Whole electrons as constraints: HNNNH as the N1–N2 bond stretches, (5e, 5o)

The model geometry is C2, with these bond lengths in Å: N1–N2, N2–N3 1.24; N1–H1, N3–H2 1.02. Angles: N3–N2–N1 133°, H1–N1–N2 110°. Dihedral: N3–N2–N1–H1 161°. From there N1–N2 is set to r = 1.24, 2.5, 3.1 and 4 Å, the pieces moving rigidly. At each point H is the Coulomb Hamiltonian of 5 electrons in the 5 active orbitals of a doublet CASSCF/def2-SVP solution, with 9 inner orbitals kept full. This finite model is defined by its integrals in double precision, and its lower bounds say nothing about the continuum.

The active orbitals are rotated to diagonalize their Löwdin population on one side of the bond, A (N1 and H1), assigned to A if that exceeds ½, and made natural within each side. At 4 Å, A has orbitals 1 and 2 of these:
1: N1 2p
2: N1 2p
3: π(N2–N3); N3 2p 52%, N2 2p 48%
4: on N2; N2 2p 86%
5: π*(N2–N3); N2 2p 52%, N3 2p 48%

E(r) is H's lowest doublet eigenvalue, in millihartree (mEh) from −164.309 hartree, and the stretching energy is E(4 Å) − E(1.24 Å). Do the density-matrix lower bounds share out fractions of an electron, and what does it buy to forbid that?

Energy bounds are rounded outwards (lower ones down, upper ones up). The gaps and percentages that follow come from the printed numbers, and are rounded up where marked ≤.

⟨H⟩ is linear in the one- and two-electron density matrices (the moments), so its minimum under conditions that every state obeys is a lower bound, here certified in interval arithmetic. The minimizing moments are called the optimum. With annihilators a, occupations n = a†a and their total N, ⟨B†B⟩ ≥ 0 for any linear combination B of monomials aa (D), a†a† (Q) or a†a (G). For aaa (T1) or a†aa (T2), the three-electron terms cancel in ⟨B†B + BB†⟩ ≥ 0. With S_z = S = 1/2, the sum rules are ⟨X(N↑ − 3)⟩ = ⟨X(N↓ − 2)⟩ = ⟨XS₊⟩ = 0 for X = 1 or a†a.

A count K, meaning a sum of occupations with integer coefficients, has integer eigenvalues, so ⟨(K − j)(K − j − 1)⟩ ≥ 0 for every whole j. This cut is linear in the moments. It says that if ⟨K⟩ has the fractional part f, then K's variance is at least f(1 − f), where G only asks for 0.

Full CI gives a numerically exact trial state Ψ, and a stretching energy of 38.736 mEh. Each lower bound below is followed by its gap to the trial energy, as a share of that. N_A counts the active electrons on A, and is listed by its mean and variance (rounded and uncertified).
r | E ≤ | N_A in Ψ | E ≥ by DQG | its N_A | E ≥ by DQG+T1+T2 | its N_A
1.24 Å | −0.053 | 2.082, 0.601 | −2.94 (7.5%) | 2.082, 0.586 | −0.104 (0.13%) | 2.082, 0.600
2.5 Å | 44.406 | 2.003, 0.016 | 42.12 (5.9%) | 2.003, 0.017 | 44.395 (0.028%) | 2.003, 0.016
3.1 Å | 39.314 | 2.000, 0.002 | 37.352 (5.1%) | 2.001, 0.003 | 39.312 (≤ 0.0052%) | 2.000, 0.002
4 Å | 38.683 | 2.000, 0.000 | 36.793 (4.9%) | 2.000, 0.000 | 38.682 (≤ 0.0026%) | 2.000, 0.000
At 4 Å neither optimum clearly breaks the cut for N_A, but other counts can still be too sharp.

At 4 Å, Ψ has the leading weights |11210⟩ 0.938, |11012⟩ 0.055, |11111⟩ 0.0066 (digits are occupations), and the mean occupations 1.00, 1.00, 1.88, 1.00, 0.12. The DQG optimum has 1.00, 1.00, 1.87, 1.00, 0.13. A search over coefficients 0 and ±1 now adds, at first one at a time, cuts that are violated by over 0.001 (n with no arrow counts both spins). Each line describes the optimum under the cuts above it, only the first few are shown, and a sum marked ≈ was taken before rounding. From DQG, each line's cut is the best of up to six tried.

From DQG, where E ≥ 36.793:
K = n₁ + n₂ + n₃↑ − n₄ has the mean 1.9363 and the variance 0.0523, below 0.9363×0.0637 = 0.0596 (in Ψ, 1.9409 and 0.0560). Imposing ⟨(K − 1)(K − 2)⟩ ≥ 0 gives E ≥ 36.824, with 1.6% of the gap closed.
K = n₁ + n₄ − n₂ − n₃↓ has the mean 0.0622 and the variance 0.0570, below 0.0622×0.9378 = 0.0583 (in Ψ, 0.0577 and 0.0544). Imposing ⟨K(K − 1)⟩ ≥ 0 gains next to nothing.

At 2.5 Å, the orbitals are 1 [N1 2p], 2 [N1 2p], 3 [π(N2–N3)], 4 [on N2] and 5 [π*(N2–N3)], with the first 2 on A. Ψ has the leading weights |11210⟩ 0.923, |11012⟩ 0.054, |21200⟩ 0.0085, |11111⟩ 0.0064, and the mean occupations 1.00, 1.00, 1.88, 1.00, 0.12. The DQG optimum has 1.00, 1.00, 1.87, 1.00, 0.13.

From DQG, where E ≥ 42.12:
K = n₁ + n₄ − n₂ − n₃↑ has the mean 0.0632 and the variance 0.0559, below 0.0632×0.9368 = 0.0592 (in Ψ, 0.0592 and 0.0577). Imposing ⟨K(K − 1)⟩ ≥ 0 gains next to nothing.
K = n₃↑ + n₅↓ − n₁↑ has the mean 0.2106 and the variance 0.1642, below 0.2106×0.7894 = 0.1662 (in Ψ, 0.1960 and 0.1599). Imposing ⟨K(K − 1)⟩ ≥ 0 gains next to nothing.

The lower bounds after up to 22 such cuts each (at most 12 a round), with the share of each gap that the cut for N_A alone closes, and that all of them close (– if the search found none violated by over 0.001 at the start, or there was no gap):
r | DQG and cuts | N_A alone | all cuts | DQG+T1+T2 and cuts | N_A alone | all cuts
1.24 Å | −2.94 (7.5%) | – | – | −0.104 (0.13%) | – | –
2.5 Å | 42.12 (5.9%) | – | 0% | 44.395 (0.028%) | – | –
3.1 Å | 37.359 (5.0%) | – | 0.4% | 39.312 (≤ 0.0052%) | – | –
4 Å | 36.824 (4.8%) | – | 1.6% | 38.682 (≤ 0.0026%) | – | –

At 4 Å, DQG with cuts (2.4 s, the whole search included) is still looser than DQG+T1+T2 without (1.7 s). In this orbital space the stretching energy is at least 36.793 − (−0.053) = 36.846 mEh by DQG, and at least 38.682 − (−0.053) = 38.735 by DQG+T1+T2.